A four-state model of the dipole moment μ_z of HGeCl, bounded by hand

HGeCl lies in the yz plane, with z pointing from Ge to Cl and H on the +y side. It has Ge–H = 1.61 Å, Ge–Cl = 2.21 Å and ∠HGeCl = 95°. Take the Coulomb Hamiltonian Ĥ of 10 electrons (40 more are frozen) in 8 orbitals: 16a′² 17a′² 6a″² 18a′² 19a′² of Hartree–Fock (RHF) in cc-pVDZ, and the 3 virtual combinations closest to the STO-3G space. A is the dipole moment μ_z, Σqz over all charges q, about the centre of nuclear charge (in D).

Keep only the RHF determinant Φ and the normalized parts 19a′² → 7a″² of ĤΦ, 19a′ → 20a′ of AΦ and 16a′ 19a′ → 7a″² of ĤΦ. In that order, rounding defines a finite model. With rows separated by semicolons, the energy above Φ's, in 0.01 Eh, is
H = [0, 3, 0, 5; 3, 38, −1, −4; 0, −1, 34, −1; 5, −4, −1, 72],
and A = −2.41 + 0.1B, with
B = [0, 0, 35, 0; 0, 8, 0, −24; 35, 0, −16, 0; 0, −24, 0, 24].
Enclose ⟨B⟩ in the lowest eigenvector ψ of H, whose eigenvalue is E₀. Bounds are rounded outwards.

The bounds on s² and 2sΔ, and the second proof's energy U, are rounded up before they are used. Widths and the percentage come from the printed numbers.

Without its first row and column, H has Gershgorin discs that start at 38 − 1 − 4 = 33, 34 − 1 − 1 = 32 and 72 − 4 − 1 = 67. By interlacing, its second eigenvalue is at least β = 32. The discs of B give −51 ≤ B ≤ 48. A trial vector with mean energy U and variance σ² is within an angle of ψ whose sine s obeys s² ≤ σ²/(σ² + (β − U)²). If B has mean b and variance Δ² in it, splitting ψ along and across it gives b − 2sΔ − s²(b + 51) ≤ ⟨B⟩ ≤ b + 2sΔ + s²(48 − b).

Φ itself has U = b = 0, σ² = 3² + 5² = 34 and Δ² = 35² = 1225. So s² ≤ 34/(34 + 32²) ≈ 0.0322, 2sΔ ≤ 12.6, and ⟨B⟩ lies in [−15, 15].

First-order perturbation theory gives (1, −3/38, 0/34, −5/72), and 20 times that rounds to v = (20, −2, 0, −1). Then v·v = 405, Hv = (−11, −12, 3, 36) and Bv = (0, 8, 700, 24), so U = −232/405 ≈ −0.57284, σ² = 1570/405 − U² ≈ 3.5484, b = −40/405 ≈ −0.099 and Δ² = 490640/405 − b² ≈ 1211. So s² ≤ 3.5484/(3.5484 + 32.573²) ≈ 0.00334, 2sΔ ≤ 4.03, and ⟨B⟩ lies in [−4.3, 4.1].

Correcting each entry but the first by its residual over H_ii − U gives (20, −2 + 13.1/38.6, −3/34.6, −1 − 35.4/72.6), and 5 times that rounds to v = (100, −8, 0, −7). Then v·v = 10113, Hv = (−59, 24, 15, 28) and Bv = (0, 104, 3500, 24), so U = −6288/10113 ≈ −0.621774, σ² = 5066/10113 − U² ≈ 0.11434, b = −1000/10113 ≈ −0.099 and Δ² = 12261392/10113 − b² ≈ 1212. So s² ≤ 0.11434/(0.11434 + 32.622²) ≈ 0.000108, 2sΔ ≤ 0.724, and ⟨B⟩ lies in [−0.9, 0.7].

A second proof needs no gap. If H + λB − L is positive, its mean in ψ gives λ⟨B⟩ ≥ L − E₀ ≥ L − U, with U = −0.6217 from the last v. Each L is just under the lowest eigenvalue of H + λB, found numerically, at the best of 12 round λ of each sign. For λ = 0.01 and L = −0.6322 that matrix is [0.6322, 3, 0.35, 5; 3, 38.7122, −1, −4.24; 0.35, −1, 34.4722, −1; 5, −4.24, −1, 72.8722]. Eliminating from the last row up, exactly but shown rounded, leaves [0.28913, 3.29092, 0.41861; 3.29092, 38.4655, −1.05818; 0.41861, −1.05818, 34.45848], then [0.28405, 3.30378; 3.30378, 38.433], and finally 0.28405 − 3.30378²/38.433 ≈ 5×10⁻⁵. All pivots are positive, so ⟨B⟩ ≥ (−0.6322 + 0.6217)/0.01 = −1.05.

For λ = −0.01 and L = −0.6236 that matrix is [0.6236, 3, −0.35, 5; 3, 38.5436, −1, −3.76; −0.35, −1, 34.7836, −1; 5, −3.76, −1, 72.3836]. Eliminating from the last row up, exactly but shown rounded, leaves [0.27822, 3.25973, −0.28092; 3.25973, 38.34829, −1.05195; −0.28092, −1.05195, 34.76978], then [0.27595, 3.25123; 3.25123, 38.31646], and finally 0.27595 − 3.25123²/38.31646 ≈ 7×10⁻⁵. All pivots are positive, so ⟨B⟩ ≤ (−0.6236 + 0.6217)/(−0.01) = 0.19.

The second proof's interval is 1.3 times narrower than the first proof's best. Together they put ⟨B⟩ in [−0.9, 0.19], and this model's ⟨A⟩ in [−2.5, −2.391] D. Diagonalization (uncertified) gives E₀ = −0.6243, a second eigenvalue of 33.7 against β = 32, and ⟨B⟩ = −0.430, of whose size the width is 253%. With all ¹A′ states of these orbitals, ⟨A⟩ would be −2.13; the bounds cover neither the truncation nor the rounding.